Is there a complete gap above band 1 of an oblique lattice with plane group p1?

An atom in the infinite continuum has H = −∇² + V with

V = −1.5 sin x + sin y − 0.8 sin(x − y).

The coordinates are the phases bᵢ·r of the cell's reciprocal basis, so ∇² = ∂x² + 0.5∂x∂y + 1.5∂y², with energies in units of ħ²b₁²/2m. Reciprocal vectors G = (h, j) have integer entries, and |G|² = h² + 0.5hj + 1.5j². Bound Δ = min E₂(k) − max E₁(k), over the whole Brillouin zone of the primitive cell. Γ is the point k = 0.

Bounds are rounded outwards (lower ones down, upper ones up), and squared distances are rounded up. Percentages and bounds on Δ come from the printed numbers, unless marked “before rounding” or “by slope”.

Term by term V ≥ −(1.5×1 + 1×1 + 0.8×1) = −3.3, and subdividing the cell proves V ≥ v = −2.89. Treated as separate oscillators (uncertified), the wells give Δ ≈ 1.8.

well at (in units of π) | per primitive cell | V | curvatures κ | quanta √(2κ) | lowest level
(0.39, 1.67) | 1 | −2.89 | 1.63, 2.30 | 1.81, 2.14 | −0.92

Symmetry and time reversal leave 1/2 of the zone, a polygon with corners (3/23, −12/23), (−3/23, 12/23), (14/23, −10/23), (9/23, 10/23) and (9/23, −13/23), where |k|² ≤ 12/23. Plane waves up to a cutoff give upper bounds. On the rest H(k) ≥ d(G) = (|G| − |k|max)² − 2.89. If every d exceeds 0.5, subtracting Σ V|G⟩⟨G|V/(d − 0.5) over them (Schur) gives a lower matrix, whose levels below 0.5 are lower bounds at every k. Where a coarse search puts the edges, the two matrices give:

G² up to | waves | least d | E₁ at (1/2, −1/2) | E₂ at (0, 1/2)
4.5 | 13 | (√6 − 0.722)² − 2.89 ≈ 0.1 | ≤ −1.02, no lower bound | ≤ 0.13, no lower bound
9 | 27 | (√12 − 0.722)² − 2.89 ≈ 4.6 | [−1.0936, −1.0887] | [0.0472, 0.0511]
18 | 51 | (√19.5 − 0.722)² − 2.89 ≈ 10.8 | [−1.09111, −1.09110] | [0.04894, 0.04896]

With 51 waves, the symmetry points and corners show that Δ ≤ 0.05 + 1.1 = 1.15:

k | levels for V = 0 | E₁ | E₂
Γ | 0, 1 (×2) | [−1.16, −1.15] | [0.36, 0.37]
(1/2, 0) | 1/4 (×2) | [−1.15, −1.14] | [0.21, 0.22]
(0, 1/2) | 3/8 (×2) | [−1.10, −1.09] | [0.04, 0.05]
(1/2, −1/2) | 1/2 (×2) | [−1.10, −1.09] | [0.07, 0.08]
(3/23, −12/23) | 9/23 (×2) | [−1.10, −1.09] | [0.05, 0.06]
(14/23, −10/23) | 12/23 (×3) | [−1.10, −1.09] | [0.07, 0.08]

In between, use that H(k) − |k|² is affine in k. Cut the domain into six cells and freeze the lowest state of each centre. Its energy is at least E₁ and convex in k, so the corners prove E₁ ≤ −0.85:

corners | top Ritz value there
(0, 0), (−3/23, 12/23), (9/23, 10/23) | −0.99, −0.99, −0.95
(3/23, −12/23), (0, 0), (6/23, −1/23) | −0.91, −1.11, −1.10
(3/23, −12/23), (14/23, −10/23), (6/23, −1/23) | −0.96, −1.00, −1.03
(3/23, −12/23), (14/23, −10/23), (9/23, −13/23) | −1.03, −1.01, −1.08
(6/23, −1/23), (0, 0), (9/23, 10/23) | −1.12, −1.07, −0.90
(6/23, −1/23), (14/23, −10/23), (9/23, 10/23) | −1.12, −0.87, −0.85

For E₂, cut the domain afresh, and in each cell add to the lower matrix a large multiple of the projector on the centre's lowest state. That has rank one, so the least eigenvalue μ is still at most E₂. For any point c, μ − |k − c|² is concave in k, so its least value at the corners bounds the whole cell. With rounded entries this gives E₂ ≥ −0.37:

corners | μ there | c | squared distance to c | least difference
(0, 0), (−3/23, 12/23), (9/23, 10/23) | 0.29, −0.01, 0.03 | (0.09, 0.46) | 0.35, 0.05, 0.09 | −0.06
(3/23, −12/23), (0, 0), (6/23, −1/23) | −0.11, 0.36, 0.25 | (0.14, −0.5) | 0.01, 0.36, 0.36 | −0.12
(3/23, −12/23), (14/23, −10/23), (6/23, −1/23) | −0.03, 0.05, 0.27 | (0.3, −0.49) | 0.04, 0.11, 0.30 | −0.07
(3/23, −12/23), (14/23, −10/23), (9/23, −13/23) | 0.04, 0.06, 0.07 | (0.35, −0.48) | 0.06, 0.08, 0.02 | −0.02
(6/23, −1/23), (0, 0), (9/23, 10/23) | 0.28, 0.30, −0.06 | (0.33, 0.37) | 0.28, 0.38, 0.02 | −0.08
(6/23, −1/23), (14/23, −10/23), (9/23, 10/23) | 0.25, −0.08, −0.11 | (0.5, 0.01) | 0.07, 0.29, 0.26 | −0.37

Conversely, E₁ ≥ −1.091109 at (1/2, −1/2) and E₂ ≤ 0.048959 at (0, 1/2), so Δ ≤ 1.140068. The slack is the distance to that, as a share of its size. Now bisect the worst cell repeatedly, each half keeping its parent's bound if that is better. Here the corner values and distances aren't rounded. For comparison, the last column uses only that √(E + 2.89) has slope at most 1 in k, with at least as many cells.

cells | max E₁ ≤ | min E₂ ≥ | Δ ≥ | slack | time | Δ ≥, by slope
3 + 3 | −0.56 | −0.61 | −0.05 | 104% | 26 ms | −3.65
6 + 6 | −0.85 | −0.37 | 0.48 | 58% | 62 ms | −1.99
24 + 24 | −1.039 | 0.020 | 1.059 | 7.1% | 0.3 s | −0.14
100 + 100 | −1.0886 | 0.0489 | 1.1375 | 0.23% | 1.6 s | 0.59
400 + 100 | −1.091100 | 0.048916 | 1.140016 | 0.0046% | 3.2 s | 0.92

So 1.140016 ≤ Δ ≤ 1.140068, and the gap is complete. Before rounding, the cutoff's uncertainty in the two levels behind the upper bound makes up 38% of this interval. Discarding the cells whose bounds rule them out puts the maximum within 0.13 of (1/2, −1/2) and the minimum within 0.064 of (0, 1/2), up to symmetry, so the gap is indirect. The oscillator estimate is about 1.6 times the gap.

The same proof at other depths gives:

V scaled by | max E₁ | min E₂ | Δ
0.25 | [0.22, 0.23] | [0.38, 0.39] | [0.15, 0.17]
0.5 | [−0.18, −0.17] | [0.35, 0.36] | [0.52, 0.54]
0.75 | [−0.62, −0.61] | [0.22, 0.23] | [0.83, 0.85]
1 | [−1.091109, −1.091100] | [0.048916, 0.048959] | [1.140016, 1.140068]